An acceptor in a cubic valence band under uniaxial strain

The Luttinger parameters are γ₁ = 1, γ₂ = 0.05 and γ₃ = 0.4. With spin-3/2 matrices J, in effective atomic units, H = 0.5625p² − 0.05Σ_a p_a²J_a² − 0.4Σ_(a<b) p_ap_b(J_aJ_b + J_bJ_a) − 0.25J_z² − 1/r. Enclose E, the lowest level with F_z = L_z + J_z ≡ 3/2 mod 4 and even parity, in the 3D continuum.

Bounds, including intermediate ones, are rounded outwards (lower ones down, upper ones up), and each ε up to which W ≥ 0 is proved is rounded down. Gaps and percentages come from the printed numbers.

The bands' inverse masses are 0.9 and 1.1 along [001], and 0.2 and 1.8 along [111]. At p = 0 the states J_z = 3/2, 1/2, −1/2, −3/2 have energies −0.5625, −0.0625, −0.0625 and −0.5625, so the lowest edge is E₀ = −0.5625. The kinetic energy is ½p·Gp for a 12×12 matrix G, whose symmetric choice has eigenvalues −0.2083 (×4), 1.008 (×4), 2.1 (×2) and 2.3 (×2). The momenta commute, so −0.72iε_abc J_c + 0.47iε_abc J_c³ can be added to G_ab for free, which makes them 0.1920 (×4), 0.2043 (×4), 2.29875 (×2) and 2.90875 (×2).

The kinetic energy is at least 0.0955p², and the sector's lowest Coulomb level has n = 1, so E ≥ −1/(2·0.191·1²) − 0.5625 ≥ −3.1804. From above, the trial function e^(−λr) with nℓ, m, spin = 1s, 0, 3/2 has ⟨H⟩ = 0.5λ² − λ − 0.5625, and λ = 1 gives E ≤ −1.0625.

To prove E ≥ ε, show that H − ε has no negative eigenvalue. For a share t of the kinetic energy, write H − ε = [t(p² + λ²)/2 − 1/r] + W. The bracket is diagonal in the Sturmians, which are Coulomb functions with the common exponent λ and ⟨1/r⟩ = 1. Its entries are tλn − 1, with n = radial nodes + ℓ + 1, so only the first few are negative. W is a sum of squares ‖Xψ‖². Projecting each Xψ on a few Sturmians can only lower it, and leaves a finite matrix (Bazley–Fox).

Take t = 0.19, λ = 3.6 and ε = −1.7938, so that W = ½p·(G − 0.19)p + diag(0.0001, 0.5001, 0.5001, 0.0001). Drop the last term, which is positive. Let c₁ to c₈ be ψ's coefficients on (nℓ, m, spin) = (1s, 0, 3/2), (2s, 0, 3/2), (3s, 0, 3/2), (3d, 2, −1/2), (3d, 1, 1/2), (3d, 0, 3/2), (3d, −1, −3/2), (3d, −2, −1/2). The bracket is nonnegative on all others, and on these it gives
  −0.316c₁² + 0.368c₂² + 1.052c₃² + 1.052c₄² + 1.052c₅² + 1.052c₆² + 1.052c₇² + 1.052c₈².
Projected on n ≤ 2, the term in p·(G − t)p adds
  1.094(c₁ − (√3/3)c₃ + (10√3/27)c₄ − 1.140c₅ + (10√6/243)c₆ − (70√3/243)c₈)²
  + 0.3758(c₄ − 0.05057c₅ + 1.336c₆ + 0.9315c₈)²
  + 0.3509(c₅ + 1.324c₆ − 1.555c₇ − 1.723c₈)²
  + 0.07124(c₆ − 0.7710c₇ − 0.8134c₈)²
  + 0.06680(c₇ + 1.539c₈)²
  + 0.06540(c₈)².
The sum has the diagonal 0.778, 0.368, 1.42, 1.88, 2.83, 2.42, 2.01, 2.96. Eliminating c₈ down to c₁ gives the pivots 2.96, 1.61, 2.12, 2.64, 1.45, 1.18, 0.368, 0.017. With no negative pivots, E ≥ −1.7938.

Now every square is projected on n ≤ N + 1 and ℓ ≤ max ℓ + 1. The upper bound is Rayleigh–Ritz's on n ≤ N, with its own λ, and both are checked in interval arithmetic.
N | max ℓ | functions | λ | t | lower | upper | gap/binding | seconds, given λ
1 | 0 | 1 | 3.5 | 0.19 | −1.79 | −1.06 | 0.98 | 0.04
2 | 1 | 2 | 3 | 0.19 | −1.66 | −1.06 | 0.80 | 0.05
3 | 2 | 8 | 3 | 0.18 | −1.41 | −1.252 | 0.21 | 0.04
5 | 4 | 29 | 3 | 0.17 | −1.341 | −1.295 | 0.062 | 0.05
7 | 5 | 59 | 4 | 0.095 | −1.323 | −1.3012 | 0.029 | 0.06
10 | 6 | 156 | 4 | 0.093 | −1.3141 | −1.3081 | 0.0080 | 0.1
14 | 7 | 268 | 5 | 0.059 | −1.3116 | −1.3088 | 0.0037 | 0.2
20 | 8 | 640 | 6 | 0.041 | −1.31011 | −1.30953 | 7.8e-4 | 1
The binding energy obeys 0.74703 ≤ E₀ − E ≤ 0.74761, and relative gaps use its lower end. The earlier lower bounds fall short of the best upper one by 250% (G's least eigenvalue) and 65% (the worked projection).

Keeping only the lowest angular momenta, at N = 14 and the same λ, with t searched afresh:
max ℓ | its weight in ψ at N = 20 (uncertified) | lower | upper
0 | 0.8609 | −1.80 | −1.06
2 | 0.1276 | −1.360 | −1.277
4 | 0.0100 | −1.3181 | −1.3029

At N = 14 and λ = 5, a small t leaves more Sturmians with tλn < 1, and a large t makes W ≥ 0 fail sooner:
t | 1/(tλ) | W ≥ 0 is proved up to ε = | lower
0.006 | 33.3 | −0.6375 | none found
0.01 | 20.0 | −0.6875 | none found
0.03 | 6.67 | −0.9375 | −1.3135
0.059 | 3.39 | −1.3000 | −1.3116
0.11 | 1.82 | −1.9375 | −1.938

The best Ritz function's moments (uncertified), with the first trial's in brackets, are ⟨1/r⟩ ≈ 1.62 (1.00), ⟨r⟩ ≈ 0.987 (1.50), ⟨p²⟩ ≈ 3.67 (1.00), ⟨J_z⟩ ≈ 1.33 (1.50) and ⟨J_z²⟩ ≈ 1.99 (2.25).

Other levels, bounded the same way:
sector | level | lower | upper | level − E ≥ | ≤
F_z ≡ 1/2 mod 4, even | 1 | −1.0179 | −1.0135 | 0.2916 | 0.2967
F_z ≡ 3/2 mod 4, odd | 1 | −0.74666 | −0.74642 | 0.56287 | 0.56369
F_z ≡ 1/2 mod 4, odd | 1 | −0.73990 | −0.73965 | 0.56963 | 0.57046

Varying the coefficient of J_z²:
coefficient of J_z² | E₀ | binding at least | at most
0 | 0 | 0.8263 | 0.8292
−0.125 | −9/32 | 0.7820 | 0.7846
−0.25 | −0.5625 | 0.74703 | 0.74761
−0.5 | −1.125 | 0.6939 | 0.6958
−1 | −2.25 | 0.6330 | 0.6344